The transverse-field Ising model on a triangle with a dangling site on each vertex, at Γ = 3

With Pauli matrices on 6 sites, H = C − Γ Σ Xᵢ and C = Σ J ZᵢZⱼ over 6 bonds:
J = 1 on 1–2, 1–3, 1–4, 2–3, 2–5, 3–6
Bound the lowest energy E₀.

Bounds are rounded outwards (lower ones down, upper ones up), and the values g(b) are rounded down before they are summed. Errors come from the printed bounds.

C is least, −4, in 6 configurations, such as {2,3,4} down, which frustrates 2–3. So −4 − 6×3 = −22 ≤ E₀ ≤ −18, the energy with every X = 1. Give each site half of its bonds' energy, of size at most ½Σ|J|. Xᵢ anticommutes with that, so E₀ ≥ −3×√(3² + 0.5²) − 3×√(3² + 1.5²) ≥ −19.187.

No off-diagonal element is positive, so E₀ ≥ min Hψ/ψ over configurations, for any ψ > 0 (Barta). Take ψ = r^(C/2) with r = 0.858. If flipping site i raises C by 2bᵢ, then Hψ/ψ = Σ g(bᵢ) with g(b) = −b/2 − 3×0.858ᵇ, which is at least −3.395 at b = 3, −3.074 at 1, −2.997 at −1, −3.25 at −3. The worst configuration at each value of C:
C | configurations | down spins of the worst | Hψ/ψ
−4 | 6 | {2,3,4} | g(3) + 5g(1) ≥ −18.765
−2 | 18 | {2,4} | g(3) + 3g(1) + 2g(−1) ≥ −18.611
0 | 20 | {1} | g(3) + g(1) + 4g(−1) ≥ −18.457
2 | 12 | {1,2,3,4} | 2g(1) + 3g(−1) + g(−3) ≥ −18.389
4 | 6 | {4} | g(1) + 3g(−1) + 2g(−3) ≥ −18.565
6 | 2 | {} | 3g(−1) + 3g(−3) ≥ −18.741
So Barta's bound is E₀ ≥ −18.765.

The eigenvector certifies −18.46408 ≤ E₀ ≤ −18.46407. It has mean X ≈ 0.98, and weight ≈ 0.17 on the 6 minima of C. Optimized Barta and Rayleigh bounds, with sizes counted after symmetry, and errors from that upper end relative to the 0.46407 that it gains below −18:
  log ψ ∝ C (1 parameter): −18.759 (64%) and −18.4611 (0.64%)
  a weight per bond (2 parameters): −18.635 (37%) and −18.4618 (0.49%)
  + ZᵢZⱼ at distance 2 (3 parameters): −18.483 (4.1%) and −18.46403 (<0.01%)
  + all ZᵢZⱼ (4 parameters): −18.478 (3.0%) and −18.46405 (<0.01%)
  + any function of each bᵢ (5 parameters): −18.4655 (0.31%) and −18.46407 (<0.01%)
Minimizing ⟨H⟩ subject only to ⟨O†O⟩ ≥ 0 needs no enumeration. It gives −18.4718 (1.7%; 14 moments) with O spanned by 1 and single Paulis, −18.4718 (1.7%; 21 moments) with bond ZZ too and −18.46408 (<0.01%; 66 moments) with all bond strings.

The two simple lower bounds at other fields, each retuned, with wC shared out among the sites and the rest bounded by C's minimum:
Γ | w | anticommutation ≥ | r | Barta ≥ | E₀ ≤
0.25 | 0.2 | −5.18 | 0.44 | −4.58 | −4.27
1 | 0.8 | −8.72 | 0.685 | −7.75 | −7.22
10 | 1 | −60.38 | 0.9523 | −60.26 | −60.14